Handy–Bessis bounds for a superconducting island with Josephson energy −25 cos φ − 12 cos 2φ + 10 cos 4φ

A superconducting island has H = 4n² + V in units of its charging energy e²/2C, with V = −25 cos φ − 12 cos 2φ + 10 cos 4φ. The phase φ has period 2π, and n = −i d/dφ counts Cooper pairs, with no cut-off. Bound the lowest level, E₀.

Bounds, including derived ones, are rounded outwards (lower ones down, upper ones up). Widths come from the printed numbers.

The lowest state has no node, so cₜ = ∫ψ cos tφ dφ are the moments of a positive measure. For a test function h, (H − E)h = R with
  R = −4h″ + (−25 cos φ − 12 cos 2φ + 10 cos 4φ − E)h.
At E = E₀, ∫Rψ dφ = 0. Taking h = cos tφ gives
  5cₜ₊₄ − 6cₜ₊₂ − 12.5cₜ₊₁ + [4t² − E]cₜ − 12.5cₜ₋₁ − 6cₜ₋₂ + 5cₜ₋₄ = 0
With c₀ = 1, in terms of E, c₁, c₂ and c₃,
  c₄ = 0.1E + 2.5c₁ + 1.2c₂
  c₅ = 2.5 + 0.4c₁ + 0.2Ec₁ + 2.5c₂ + 0.2c₃
  c₆ = 1.2 + 0.12E + 5.5c₁ − 2.76c₂ + 0.2Ec₂ + 2.5c₃
  c₇ = 3 + 0.25E + 6.93c₁ + 0.24Ec₁ + 8.5c₂ − 6.96c₃ + 0.2Ec₃
  c₈ = 6.69 − 1.136E + 0.02E² − 24.4c₁ + Ec₁ − 11.222c₂ + 0.48Ec₂ + 6c₃

Their Toeplitz matrix must be positive. Where that fails, some h has R > 0, which the integral above forbids at E₀. At E = −30,
  h = 2.5 + 2 cos φ + cos 2φ
  h″ = −2 cos φ − 4 cos 2φ
  R = 44 − 19 cos φ − 4 cos 2φ − 14.5 cos 3φ + 19 cos 4φ + 10 cos 5φ + 5 cos 6φ
R is positive, with minimum 1.6 at φ ≈ ±0.575. As h > 0 too, the local energy E + R/h exceeds E, and E₀ > −30 (Barta).
At E = −24.4,
  h = 27 + 25.8 cos φ + 20 cos 2φ + 2 cos 3φ − cos 4φ − cos 5φ − cos 6φ
  h″ = −25.8 cos φ − 80 cos 2φ − 18 cos 3φ + 16 cos 4φ + 25 cos 5φ + 36 cos 6φ
  R = 211.3 − 354.08 cos φ + 237.5 cos 2φ − 136.5 cos 3φ + 55.1 cos 4φ + 17.6 cos 5φ − 49.9 cos 6φ + 28.5 cos 7φ + cos 8φ − 5 cos 9φ − 5 cos 10φ
R is positive, with minimum 0.52 at φ = 0. Also h > 0, so E₀ > −24.4.
At E = −17,
  h = −2 cos φ − cos 2φ
  h″ = 2 cos φ + 4 cos 2φ
  R = 31 − 17.5 cos φ − 13 cos 2φ + 14.5 cos 3φ + 6 cos 4φ − 10 cos 5φ − 5 cos 6φ
R is positive, with minimum 1.0 at φ ≈ ±1.01. Here h changes sign at φ ≈ ±1.20. Kept only where h < 0, so that hR < 0, the test function is a trial state of energy below E, so E₀ < −17.
At E = −24,
  h = −10.6 − 40 cos φ − 6 cos 2φ − 7 cos 3φ + 3 cos 4φ + cos 6φ
  h″ = 40 cos φ + 24 cos 2φ + 63 cos 3φ − 48 cos 4φ − 36 cos 6φ
  R = 296.6 − 533 cos φ + 431.7 cos 2φ − 342.5 cos 3φ + 275.5 cos 4φ − 208 cos 5φ + 120 cos 6φ − 47.5 cos 7φ + 9 cos 8φ + 5 cos 10φ
R is positive, with minimum 0.81 at φ ≈ ±0.269. Here h changes sign at φ ≈ ±1.73, so E₀ < −24.
The table has the best bounds found as more moments are used, each with an exactly checked h. Diagonalization guides the search for E. The interval's width is relative to the first excitation energy, E₁ − E₀ ≈ 14.9.

moments up to | largest parity block | E₀ | width | seconds
harmonic 4 | 3 | [−32.7, 23.8] | 3.8 | 0.03
harmonic 6 | 4 | [−28.9, −19.2] | 0.65 | 0.04
harmonic 8 | 5 | [−26.3, −21.6] | 0.32 | 0.04
harmonic 10 | 6 | [−24.37, −24.07] | 0.020 | 0.05
harmonic 12 | 7 | [−24.30, −24.14] | 0.011 | 0.06
harmonic 14 | 8 | [−24.2210, −24.2157] | 3.6×10⁻⁴ | 0.06
harmonic 16 | 9 | [−24.2193, −24.2174] | 1.3×10⁻⁴ | 0.06
harmonic 20 | 11 | [−24.218373, −24.218361] | 8.1×10⁻⁷ | 0.08
harmonic 24 | 13 | [−24.2183673, −24.2183671] | 1.3×10⁻⁸ | 0.1

Let E* be the lowest level for V = −25 cos φ − 12 cos 2φ + 5 cos 4φ. With test functions h,
  R = −4h″ + (−25 cos φ − 12 cos 2φ + 5 cos 4φ − E)h
  2.5cₜ₊₄ − 6cₜ₊₂ − 12.5cₜ₊₁ + [4t² − E]cₜ − 12.5cₜ₋₁ − 6cₜ₋₂ + 2.5cₜ₋₄ = 0
  c₄ = 0.2E + 5c₁ + 2.4c₂
  c₅ = 5 + 0.8c₁ + 0.4Ec₁ + 5c₂ + 1.4c₃
  c₆ = 2.4 + 0.48E + 17c₁ − 1.64c₂ + 0.4Ec₂ + 5c₃
At E = −24.9,
  h = 43.7 + 52 cos φ + 34 cos 2φ + 9 cos 3φ + cos 4φ − cos 6φ
  h″ = −52 cos φ − 136 cos 2φ − 81 cos 3φ − 16 cos 4φ + 36 cos 6φ
  R = 236.63 − 358.2 cos φ + 180.2 cos 2φ − 71.4 cos 3φ − 3.1 cos 4φ + 76 cos 5φ − 89.9 cos 6φ + 35 cos 7φ + 8.5 cos 8φ − 2.5 cos 10φ
R is positive, with minimum 1.1 at φ ≈ ±0.367. Also h > 0, so E* > −24.9.
At E = −24.6,
  h = −19.4 − 65 cos φ − 14 cos 2φ − 14 cos 3φ + 2 cos 4φ − cos 5φ + cos 6φ
  h″ = 65 cos φ + 56 cos 2φ + 126 cos 3φ − 32 cos 4φ + 25 cos 5φ − 36 cos 6φ
  R = 424.26 − 762.5 cos φ + 607.4 cos 2φ − 464.9 cos 3φ + 345.7 cos 4φ − 240.6 cos 5φ + 134.1 cos 6φ − 41.5 cos 7φ − cos 8φ − 2.5 cos 9φ + 2.5 cos 10φ
R is positive, with minimum 0.96 at φ = 0. Here h changes sign at φ ≈ ±1.75, so E* < −24.6.
Moments up to harmonic 24 put E* in [−24.7447560, −24.7447559], and E* − E₀ in [−0.5263889, −0.5263886].